Freezing one spin at a time: a lower bound for an acyclic C₁₃H₁₅ cation in the Hubbard model

The neutral parent is C₁₃H₁₅, with the SMILES [CH2]C(=C)C=CC(C([CH2])=C)=C([CH2])C=C. Its 13 carbons, numbered in that order, have one π orbital each, and the 12 bonds are 1–2–3, 4–5–6–7–8, 10–11, 12–13, 2–4, 6–10, 7–9 and 10–12. The Hamiltonian is H = −t Σ hᵢⱼ + U Σ nᵢ↑nᵢ↓, where hᵢⱼ = Σσ (c†ᵢσ cⱼσ + h.c.) hops along a bond. Here t = 1 and U = 2, so energies are in units of t.

We bound E₀, the lowest energy of this finite lattice model with 12 π electrons, from below using only 13×13 matrices.

Bounds are rounded outwards (lower ones down, upper ones up), unless marked “about”. Gaps and percentages come from the printed numbers.

The Hückel levels are ±2.225, ±1.816, ±1.527, ±1, ±0.648 and 0 (three times), so 12 free electrons leave an open shell, with two in the three orbitals at 0. Minimizing the one-body part and the interaction separately gives about −14.43. From above, the best determinant found, which breaks spin symmetry with |n↑ − n↓| up to 0.70, gives −9.580 and a matrix-product state of bond dimension 200 gives E₀ ≤ −10.344, a correlation energy of 0.764.

Every multiplet has a state with six electrons of each spin. Write H = H↑ + H↓, where H↑ has the up spins' one-body terms and half of the interaction. The down electrons don't move in H↑ (a Falicov–Kimball model), so its minimum is found by freezing them on six atoms, raising those by 1, and filling the lowest six levels. H↓ has the same minimum. There are 1,716 patterns, in 918 symmetry classes, and all were bounded in interval arithmetic in 0.09 s. These are the lowest eight and the highest two. A bond is cut if just one of its ends holds a frozen electron.

frozen on | equivalent patterns | bonds cut | moving electrons there | energy ≥
{1, 3, 4, 6, 11, 12} | 1 | 10 | 1.27 | −5.5785
{4, 6, 8, 9, 11, 12} | 1 | 10 | 1.28 | −5.5723
{1, 3, 4, 6, 7, 11} | 1 | 9 | 1.34 | −5.5321
{1, 3, 4, 6, 11, 13} | 1 | 9 | 1.35 | −5.5232
{2, 4, 6, 8, 9, 11} | 1 | 9 | 1.35 | −5.5223
{4, 6, 8, 9, 11, 13} | 1 | 9 | 1.37 | −5.5142
{1, 3, 8, 9, 10, 13} | 1 | 8 | 1.33 | −5.5065
{1, 3, 4, 7, 11, 12} | 1 | 10 | 1.32 | −5.4954
{2, 6, 7, 10, 12, 13} | 1 | 7 | not unique | −4.6744
{2, 5, 7, 10, 12, 13} | 1 | 10 | not unique | −4.5957

With {1, 3, 4, 6, 11, 12} frozen, the filled levels are −1.874, −1.414, −1.281, −0.689, −0.320 and 0, and the next is 0.801. Before rounding, the filled levels add up to the table's first energy, so E₀ ≥ 2×(−5.5785) = −11.1570. That closes 80% of the distance from −14.43 to the upper bound and leaves 106% of the correlation energy.

Nothing yet makes the frozen and the moving electrons share one density, as the two spins do at Sᶻ = 0 in any multiplet. Adding Σ wᵢ(nᵢ↑ − nᵢ↓) to H↑ and subtracting it from H↓ leaves H unchanged, and keeps the halves mirror images. A moving electron now pays wᵢ and a frozen one −wᵢ. The table gives mean densities per spin and atom for the pattern above, each rounded on its own, and tuned values of w, with w₁ = 0.

equivalent atoms | frozen | moving | trial state | w
1, 3 | 1 | 0.14 | 0.47 | 0
2 | 0 | 0.65 | 0.48 | 0.16
4 | 1 | 0.24 | 0.41 | 0.06
5 | 0 | 0.69 | 0.46 | 0.14
6 | 1 | 0.27 | 0.39 | 0.09
7 | 0 | 0.51 | 0.48 | 0.15
8, 9 | 0 | 0.73 | 0.47 | −0.01
10 | 0 | 0.66 | 0.47 | 0.14
11 | 1 | 0.18 | 0.43 | 0.04
12 | 1 | 0.30 | 0.50 | 0.14
13 | 0 | 0.76 | 0.49 | 0.11

lowest patterns now | bonds cut | filled levels' sum ≥ | Σw over the pattern | energy ≥
{1, 3, 4, 7, 10, 13} | 11 | −4.9438 | 0.46 | −5.4038
{1, 3, 4, 5, 7, 13} | 8 | −4.9391 | 0.46 | −5.3991
{1, 3, 6, 7, 11, 12} | 9 | −4.9783 | 0.42 | −5.3983
{1, 3, 4, 6, 7, 13} | 9 | −4.9877 | 0.41 | −5.3977
{1, 3, 4, 5, 10, 13} | 8 | −4.9476 | 0.45 | −5.3976
{1, 2, 5, 7, 11, 13} | 9 | −4.7973 | 0.6 | −5.3973

So E₀ ≥ 2×(−5.4038) = −10.8076, and the gap shrinks by 43%, to 61% of the correlation energy. For other U and electron numbers N the same steps give:

U | N | a lowest pattern at w = 0 | bonds cut | E₀ ≥ | with tuned w | E₀ ≤ (determinant)
−4 | 12 | {2, 5, 8, 9, 10, 13} | 11 | −31.660 | −31.480 | −29.252
0.5 | 12 | {1, 3, 4, 6, 11, 12} | 10 | −13.459 | −13.341 | −13.167
4 | 12 | {1, 3, 4, 6, 11, 12} | 10 | −9.122 | −8.660 | −6.405
8 | 12 | {1, 3, 4, 8, 9, 13} | 7 | −6.960 | −6.544 | −3.991
16 | 12 | {1, 3, 4, 8, 9, 13} | 7 | −5.605 | −5.061 | −2.858
2 | 10 | {1, 3, 8, 9, 11} | 5 | −12.518 | −11.300 | −10.319
2 | 14 | {2, 5, 7, 8, 9, 10, 13} | 10 | −9.157 | −8.808 | −7.580